Two qubits, and one mode with transverse coupling

With Pauli matrices X, Y, Z and an untruncated oscillator a, in units of a's quantum,
H = 0.25(Z₁ + Z₂) + a†a + 0.4(X₁ − X₂)(a + a†).
Bound the ground energy E from below, by sums of squares and by constraints on the ground state's moments.

Bounds are rounded outwards (lower ones down, upper ones up). Gaps and percentages come from the printed numbers, unless stated otherwise.

H is real and commutes with Z₁Z₂(−1)^(a†a) and the relabelling (2 → 1, 1 → 2, a → −a). A Ritz state with up to 10 quanta gives E ≤ −0.82494423, which is S ≈ 0.325 below the uncoupled level at −0.500. Dropping the square A†A with A = 0.4(X₁ − X₂) + a leaves −0.32 + 0.25(Z₁ + Z₂) + 0.32X₁X₂, so E ≥ −0.9137, a gap of 0.27 S.

Any other squares A†A may be dropped too, if what remains acts on the qubits alone. Letting A combine a, a† and qubit operators of the same symmetry gives −0.8369, closing 87% of that gap. Further terms in A, the best pair first, with the runners-up in brackets:
X₁X₂a and X₁X₂a†: −0.8262, 99% closed (in their place, the pair with Z₁Z₂a would reach about −0.8301 and that with Y₁Y₂a −0.8311).
Y₁Y₂a and Y₁Y₂a†: −0.82532, 99.6% closed (in their place, the pair with Z₁Z₂a would reach about −0.82532 and that with (Z₁a + Z₂a) −0.82620).

Pruned and rounded, such a certificate is H = R + Σ Qᵢⱼvᵢ†vⱼ, with Q positive semidefinite and given by its lower triangle:
v = (X₁ − X₂, i(Y₁ − Y₂), X₁Z₂ − Z₁X₂, a, a†),
Q = [0.183; −0.072, 0.061; 0.021, −0.032, 0.021; 0.355, −0.048, −0.028, 0.959; 0.045, −0.048, 0.028, 0, 0.041].
Expanding reproduces H's terms with oscillators, here up to adjoints and relabelling:
X₁a: 0.355 + 0.045 = 0.4
a†a: 0.959 + 0.041 = 1
iY₁a: 0.048 − 0.048 = 0
X₁Z₂a: −0.028 + 0.028 = 0
What remains is R = −0.571 + 0.064(Z₁ + Z₂) + 0.238X₁X₂ + 0.164Y₁Y₂ − 0.128Z₁Z₂, whose lowest eigenvalue gives E ≥ −0.847. This short version closes 75% of the first gap.

Allowing every A that is linear in the oscillator is the same as minimizing ⟨H⟩ over moments of degree 2 with all ⟨A†A⟩ ≥ 0, and gives −0.82508. An eigenstate also has ⟨[H, O]⟩ = 0, which that optimum violates. For example, with shares from unrounded bounds:
[H, X₁a] = −0.4 + 0.4X₁X₂ − X₁a + 0.5iY₁a has the mean 8.0e-4. Imposed alone, it closes under 1% of what is left.
[H, X₁X₂a²] = 0.8(X₁a − X₂a) − 2X₁X₂a² + 0.5i(X₁Y₂a² + Y₁X₂a²) has the mean 0.0013. Imposed alone, it closes under 1% of what is left.
[H, iY₁Z₂a] = −0.4(Y₁Y₂ + Z₁Z₂) + 0.5X₁Z₂a − iY₁Z₂a − 0.8(Y₁Y₂a² + Y₁Y₂a†a + Z₁Z₂a² + Z₁Z₂a†a) has the mean 8.1e-4. Imposed alone, it closes under 1% of what is left.
A ground state has ⟨O†[H, O]⟩ ≥ 0 as well, since O cannot lower its energy. One case limits the fourth moment:
O = a²: ⟨0.8(X₁a†²a − X₂a†²a) + 2a†²a²⟩ ≤ 0.

In the table O runs over the products whose commutator fits the degree, and ⟨Oᵢ†[H, Oⱼ]⟩ is a positive matrix.
constraints | moments | lower bound | gap/S | time
degree 2: squares | 19 | −0.82508 | 4.2e-4 | 10 ms
and [H, O] | 19 | −0.82505 | 3.3e-4 | 20 ms
and O†[H, O] | 19 | −0.82505 | 3.3e-4 | 40 ms
degree 4: squares alone | 44 | −0.82508 | 4.2e-4 | 30 ms
and O†[H, O] for O = a² | 44 | −0.8249491 | 1.5e-5 | 30 ms
and [H, O] | 44 | −0.8249471 | 8.8e-6 | 30 ms
and O†[H, O] | 44 | −0.82494432* | 2.8e-7 | 0.1 s
*Proved, but the solver was too inaccurate to tell whether these constraints give more.
Squares of degree 4 alone gain nothing, as their quartic terms cannot cancel. The solver's residuals are bounded with the ground state's ‖aᵏψ‖ ≤ 0.8ᵏ, which follows from taking those powers for O. Maximizing ⟨H⟩ under the last row's constraints gives E ≤ −0.8249441 with no trial state.

With ⟨H⟩ held below the Ritz bound, the sixth row encloses these moments of the equal mixture of ground states:
moment | first row's optimum (uncertified) | proved
⟨Z₁⟩ | −0.646 | [−0.6464, −0.6463]
⟨X₁a⟩ | −0.557 | [−0.5562, −0.5561]
⟨a²⟩ | 0.445 | [0.4449, 0.4450]
⟨a†a⟩ | 0.389 | [0.3880, 0.3881]